Exactly solvable pieces for the spin-1/2 Heisenberg model on a five-coordinated tetragonal net, J = (1/3, 1, 1)

Spins 1/2 sit on an infinite five-coordinated tetragonal net. Its 3D cell has eight sites (A1 to A8), and A8(1,0,1) is A8 shifted by (1,0,1) cells. Each cell's 20 bonds form three symmetry classes:
class 1, J₁ = 1/3: A1–A2, A3–A4, A5–A6, A7–A8(1,0,1) (making dimers)
class 2, J₂ = 1: A1–A5, A1–A5(−1,0,0), A2–A3, A2–A3(0,1,0), A4–A8, A4–A8(1,0,0), A6–A7, A6–A7(0,1,0) (making chains)
class 3, J₃ = 1: A1–A2(−1,0,0), A1–A2(0,1,0), A3–A4(−1,0,0), A3–A4(0,−1,0), A5–A6(−1,0,0), A5–A6(0,−1,0), A7–A8(0,0,1), A7–A8(1,1,1) (making chains)
H = Σ J Sᵢ·Sⱼ counts each bond once, with ħ = 1. Bound the ground-state energy per site, e.

Decimal bounds are rounded outwards (lower ones down, upper ones up). Gaps and percentages come from the printed numbers.

Let cₖ be the mean of ⟨S·S⟩ over class k. The classes have 1/2, 1 and 1 bonds per site, so e = (1/6)c₁ + c₂ + c₃. An operator inequality on a small piece, averaged over its symmetry copies, constrains c₁, c₂ and c₃ in any state. Minimizing e under such constraints gives a lower bound. A piece's sites are numbered as listed, and a sum of spins shares its letter with its quantum number.

Single bonds allow −3/4 ≤ c₁, c₂, c₃ ≤ 1/4, so e ≥ −13/8, with the optimum c = (−3/4, −3/4, −3/4).

Stars.
(a) On the four-arm star {A1, A5, A2(−1,0,0), A2(0,1,0), A5(−1,0,0)}, K = S₂+S₃+S₄+S₅ and T = S₁+K give S₁·K = (1/2)T(T+1) − (1/2)K(K+1) − 3/8, with minimum −3/2 at (K, T) = (2, 3/2) (next −1 at (1, 1/2), then 0 at (0, 1/2)). Its bonds 1–2, 1–5 (class 2) and 1–3, 1–4 (class 3) give 2c₂ + 2c₃ ≥ −3/2, which the last optimum's −3 violates.
(b) On the five-arm star {A1, A2, A5, A2(−1,0,0), A2(0,1,0), A5(−1,0,0)}, K = S₂+…+S₆ and T = S₁+K give S₁·K = (1/2)T(T+1) − (1/2)K(K+1) − 3/8, with minimum −7/4 at (K, T) = (5/2, 2) (next −5/4 at (3/2, 1), then −3/4 at (1/2, 0)). Its bonds 1–2 (class 1), 1–3, 1–6 (class 2) and 1–4, 1–5 (class 3) give c₁ + 2c₂ + 2c₃ ≥ −7/4, which the last optimum's −15/4 violates.
By (a) and (b), e = (1/3)(2c₂ + 2c₃) + (1/6)(c₁ + 2c₂ + 2c₃) ≥ −1/2 − 7/24 = −19/24, now at c = (−1/4, −1/2, −1/4).

Complete multipartite pieces.
(c) On the square {A1, A1(1,0,0), A2, A5} (opposite corners first), K = S₁+S₂, L = S₃+S₄ and T = K+L give K·L = (1/2)T(T+1) − (1/2)L(L+1) − (1/2)K(K+1), with minimum −2 at (K, L, T) = (1, 1, 0) (next −1 at (1, 1, 1)). Its bonds 1–3 (class 1), 1–4, 2–4 (class 2) and 2–3 (class 3) give c₁ + 2c₂ + c₃ ≥ −2, which the last optimum's −3/2 satisfies.
They gain nothing, as c = (−1/4, −1/2, −1/4) still satisfies the one inequality kept for these pieces.

Trial states give upper bounds.
Put A2, A4, A5 and A7 down and A1, A3, A6 and A8 up in every cell. Then 4 of 4, 8 of 8 and 8 of 8 bonds are antiparallel, so c = (−1/4, −1/4, −1/4) and e ≤ −13/24 < −0.5416.
On each antiparallel bond of class 2 or 3, with i up and j down, now apply exp(−2iθ SˣᵢSʸⱼ), and write s = sin θ, u = cos θ. These gates commute, and a partner of spin S shortens a site's mean spin by u^(2S). Summing 2S over a site's partners gives m = 4. With g = uᵐ⁻¹, a gated bond's ⟨S·S⟩ is multiplied by gᵢgⱼ + s(gᵢ + gⱼ), and any other's by u^(2S) for each partner that its ends don't share:
  c₁ = −(1/4)u⁸
  c₂ = −(1/4)u⁶ − (1/2)su³
  c₃ = −(1/4)u⁶ − (1/2)su³
At s = 0.25, c ≈ (−0.1931, −0.3195, −0.3195) and e ≤ −0.6711.

Each row keeps the pieces above it, except in the last column. Gaps run from the exact fractions above to the −0.6711 of the gated state, relative to its magnitude.
pieces added | inequalities kept for these pieces (the strongest for each left side) | e ≥ | gap | e ≥ from these and single bonds
single bonds | 6 | −1.6250 | 142% | −1.6250
stars | 13 | −0.7917 | 18% | −0.7917
complete multipartite pieces | 1 | −0.7917 | 18% | −1.4584
The last column also rests on:
  for complete multipartite pieces, e = (2/3)c₂ + (5/6)c₃ + (1/6)(c₁ + 2c₂ + c₃) ≥ −1/2 − 5/8 − 1/3 = −35/24
Of the inequalities kept in all rows together, eleven aren't printed above, as no bound in the table needs them.

So −0.7917 ≤ e ≤ −0.6711. The gated state leaves slack 0.2220 in (a) and 0.2789 in (b). Multiplied by 1/3 and 1/6, that is 61% and 39% of the gap of 0.1206. With e ≤ −0.6711, the inequalities above force c₁ ≥ −0.612; c₂ ≤ 0.181; c₃ ≤ 0.181.

Varying J₃ alone also uses:
  2c₂ ≥ −1, from equal weights on the two-arm star {A1, A5, A5(−1,0,0)}
  c₁ + 2c₂ ≥ −5/4, from equal weights on the three-arm star {A1, A2, A5, A5(−1,0,0)}
  c₁ + 2c₃ ≥ −5/4, from equal weights on the three-arm star {A1, A2, A2(−1,0,0), A2(0,1,0)}
  c₂ + 2c₃ ≥ −5/4, from equal weights on the three-arm star {A1, A5, A2(−1,0,0), A2(0,1,0)}
The bound is then a broken line:
J₃ | optimal c | e ≥
0 to 1 | (−1/4, −1/2, −1/4) | −13/24 − (1/4)J₃
1 to 2 | (−1/4, −1/4, −1/2) | −7/24 − (1/2)J₃